Ground-state phase diagram of the hard-core lattice gas on the lattice of A15 chains

The infinite lattice of A15 chains has sites (0,2,−1), (2,−1,0), (2,1,0), (0,2,1), (−1,0,2), (1,0,2), repeated with periods (4,0,0), (0,4,0) and (0,0,4), with metric R² = x² + y² + z². Each site has an occupation n = 0 or 1, and H = Σ V nᵢnⱼ − Σ μ nᵢ, counting each pair once, with couplings labelled by symmetry class. No two particles may form a pair of class 1 or 2.

class | R² | example | pairs per site
1 | 4 | (2,−1,0) to (2,1,0) | 1
2 | 6 | (2,1,0) to (0,2,1) | 4
3 | 14 | (−2,1,0) to (1,0,2) | 8
4 | 16 | (−2,1,0) to (2,1,0), no site at its midpoint | 2

Bound the ground-state energy per site, E₀, for all real V₃, V₄ and μ.

With spatial averages θ = ⟨n⟩ and P = ⟨nᵢnⱼ⟩, the energy per site is E = −μθ + 8V₃P₃ + 2V₄P₄. An inequality that holds in every state of a small cluster can be averaged over all the cluster's symmetry images. That makes it a linear constraint on these moments in any configuration, periodic or not. Below, a, b, c, … are the values on a cluster's sites, in order, and brackets give the classes of their pairs.

On the triangle a (−2,1,0), b (2,1,0), c (1,0,2) [bc excluded; ac in class 3; ab in 4], the integer N = b+c−a has ⟨N⟩ = θ and ⟨N²⟩ = 3θ − 2P₃ − 2P₄, so N(N−1) ≥ 0 gives L₁ = θ − P₃ − P₄ ≥ 0.
On the 5-site cluster a (2,−1,0), b (2,1,0), c (0,2,1), d (1,0,2), e (3,0,2) [ab, ad, ae, bc, bd, be, cd, de excluded; ac, ce in 3], N = a+b+c+d+e has ⟨N⟩ = 5θ and ⟨N²⟩ = 5θ + 4P₃, so (N−1)(N−2) ≥ 0 gives L₂ = 1 − 5θ + 2P₃ ≥ 0.
On a (1,0,−2), b (−2,−1,0), c (−2,1,0), d (0,−2,1), e (0,2,1), f (1,0,2) [bc, bd, ce, df, ef excluded; ab, ac, ad, ae in 3; af in 4], L₃ = ⟨a(1−d)(1−e)(1−f) + ae(1−b)(1−d) + a(1−b)(1−c)(1−e)⟩ = 2θ − 4P₃ − P₄ ≥ 0.
On a (0,2,−1), b (−2,1,0), c (2,1,0), d (0,2,1), e (−1,0,2), f (1,0,2) [ab, ac, ad, bd, be, cd, cf, de, df, ef excluded; ae, af, bf, ce in 3; bc in 4], N = a+b+c+d+e+f has ⟨N⟩ = 6θ and ⟨N²⟩ = 6θ + 8P₃ + 2P₄, so (N−1)(N−2) ≥ 0 gives L₄ = 1 − 6θ + 4P₃ + P₄ ≥ 0.
On a (0,2,−1), b (2,−1,0), c (2,1,0), d (0,2,1), e (−1,0,2), f (1,0,2) [ac, ad, bc, bf, cd, cf, de, df, ef excluded; ab, ae, af, bd, be, ce in 3], N = a+b+c+d+e+f has ⟨N⟩ = 6θ and ⟨N²⟩ = 6θ + 12P₃, so (N−1)(N−2) ≥ 0 gives L₅ = 1 − 6θ + 6P₃ ≥ 0.
On a (−1,0,−2), b (0,−2,−1), c (0,2,−1), d (−2,−1,0), e (2,−1,0), f (2,1,0), g (2,3,0), k (0,2,1), l (−1,0,2), m (1,0,2), o (3,0,2), p (3,4,2), r (0,2,3), s (4,2,3), t (2,3,4), add these lines, whose means follow the arrows:
  2(c + e + g + l + o + r) − 3(f + k + m) → 3θ
  −2(ae + bl + cd + gs + ot + pr) − 3(ce + cl + el + go + gr + or) → −30P₃
  −2(al + bc + de + gt + op + rs) → −12P₄
Over 354 allowed states the least sum is −3, so L₆ = 1 + θ − 10P₃ − 4P₄ ≥ 0.
On a (0,2,−3), b (4,2,−3), c (−1,0,−2), d (1,0,−2), e (3,0,−2), f (5,0,−2), g (1,4,−2), k (3,4,−2), l (0,−2,−1), m (4,−2,−1), o (0,2,−1), p (4,2,−1), r (2,1,0), s (0,−2,1), t (4,−2,1), u (0,2,1), v (4,2,1), w (−1,0,2), β (1,0,2), γ (3,0,2), ζ (5,0,2), η (1,4,2), κ (3,4,2), ξ (0,2,3), π (4,2,3), add:
  4(g + k + l + m + r + s + t + η + κ) + 3(a + b + c + f + w + ζ + ξ + π) → 60θ
  −(dm + el + gu + kv + oη + pκ + sγ + tβ) − 2(ak + bg + cs + ft + lw + mζ + ηπ + κξ) − 3(ae + bd + cu + ds + et + fv + gp + ko + lβ + mγ + ow + pζ + uκ + vη + βπ + γξ) − 4(gr + kr + lr + mr + rs + rt + rη + rκ) → −104P₃
  −(dg + ek + lo + mp + su + tv + βη + γκ) − 2(gη + kκ + lm + st) − 6(ab + cw + fζ + ξπ) → −40P₄
  2(dγ + eβ + ov + pu) − (al + bm + cg + fk + sξ + tπ + wη + ζκ) → 0, in a further class 5′, with R² = 20
  2(dv + eu + oγ + pβ) − (dt + es + gv + ku + lγ + mβ + oκ + pη) → 0, in a further class 6, with R² = 22
Over 13,426 allowed states the least sum is 0, so L₇ = 15θ − 26P₃ − 10P₄ ≥ 0.
On a cluster of 25 sites, optimized weights (not listed), checked on all 13,426 allowed states, give L₈ = 35θ − 56P₃ − 26P₄ ≥ 0.

These, with the obvious P₃ ≥ 0 and P₄ ≥ 0, enclose a polytope with 9 vertices. As E is linear, its least value at a vertex bounds E₀ from below.

vertex | k with Lₖ = 0 | θ | P₃ | P₄ | E
I | 1, 5 | 1/6 | 0 | 1/6 | (2V₄ − μ)/6
II | 1, 3, 7, 8 | 0 | 0 | 0 | 0
III | 4, 5 | 1/6 | 0 | 0 | −μ/6
IV | 1, 2, 5, 6 | 2/9 | 1/18 | 1/6 | (4V₃ + 3V₄ − 2μ)/9
V | 2, 3, 4, 6 | 1/4 | 1/8 | 0 | (4V₃ − μ)/4
VI | 2, 4, 5 | 2/9 | 1/18 | 1/9 | (4V₃ + 2V₄ − 2μ)/9
VII | 1, 6, 8 | 5/24 | 1/16 | 7/48 | (12V₃ + 7V₄ − 5μ)/24
VIII | 3, 6, 7 | 7/34 | 5/68 | 2/17 | (20V₃ + 8V₄ − 7μ)/34
IX | 6, 7, 8 | 29/141 | 10/141 | 35/282 | (80V₃ + 35V₄ − 29μ)/141

Periodic structures realize these:
I: particles only where x ≡ 1 mod 4 (6-site cell, space group P-4m2).
II: the empty lattice.
III: particles only where 2x + y + z ≡ 0 mod 8 (12-site cell, space group P4₂/nnm).
IV: particles only where 3x + 3y + 2z ≡ 0, 3 mod 12 (18-site cell, space group Ama2).
V: particles only at (1,0,−2), (−2,−1,0), (2,5,0), (0,2,1), (3,0,2), (0,−2,3), with periods (4,4,4), (4,−4,4), (−4,4,4) (24-site cell, space group I-43d).
VI: particles only at (0,−2,−5), (0,2,−5), (−1,0,−2), (3,0,−2), (1,4,−2), (0,−2,1), (4,−2,1), (0,2,1), (4,2,1), (−2,−1,4), (2,1,4), (−2,3,4), (2,5,4), (0,−2,7), (0,2,7), (1,0,10), with periods (8,0,0), (0,8,0), (4,4,12) (72-site cell, space group I4₁/acd).

No structure was found for VII, VIII or IX, so the bounds do not meet everywhere. At μ = −102, V₃ = −23, V₄ = −40, for example, IX and IV give −2 ≤ E₀ ≤ −8/9, a gap of 6.2% of the range of the realized vertices' energies, −8/9 to 17. A realized vertex is a ground state wherever no adjacent vertex (in brackets) is lower:
I: μ ≥ 2V₄ (II), V₄ ≤ 0 (III), 8V₃ ≥ μ (IV).
II: 2V₄ ≥ μ (I), μ ≤ 0 (III), 4V₃ ≥ μ (V), 12V₃ + 7V₄ ≥ 5μ (VII), 20V₃ + 8V₄ ≥ 7μ (VIII), 80V₃ + 35V₄ ≥ 29μ (IX).
III: V₄ ≥ 0 (I), μ ≥ 0 (II), 12V₃ ≥ μ (V), 8V₃ + 4V₄ ≥ μ (VI).
IV: μ ≥ 8V₃ (I), 20V₃ ≥ 12V₄ + μ (V), V₄ ≤ 0 (VI), 4V₃ + μ ≥ 3V₄ (VII).
V: μ ≥ 4V₃ (II), μ ≥ 12V₃ (III), 12V₄ + μ ≥ 20V₃ (IV), 8V₄ + μ ≥ 20V₃ (VI), 16V₄ + 3μ ≥ 28V₃ (VIII).
VI: μ ≥ 8V₃ + 4V₄ (III), V₄ ≥ 0 (IV), 20V₃ ≥ 8V₄ + μ (V).

The last table starts from the box in which each moment has its own range, and admits the Lₖ by cluster size. It counts the region's vertices and those that a structure realizes. The searches whose results were kept took 1 s, with candidate clusters and inequalities already listed.

inequalities | vertices | realized | relative volume
none | 8 | 1 | 1070
up to 3 sites | 4 | 1 | 179
up to 5 sites | 4 | 1 | 2.39
up to 6 sites | 7 | 6 | 1.02
up to 15 sites | 7 | 6 | 1.003
up to 25 sites | 9 | 6 | 1.000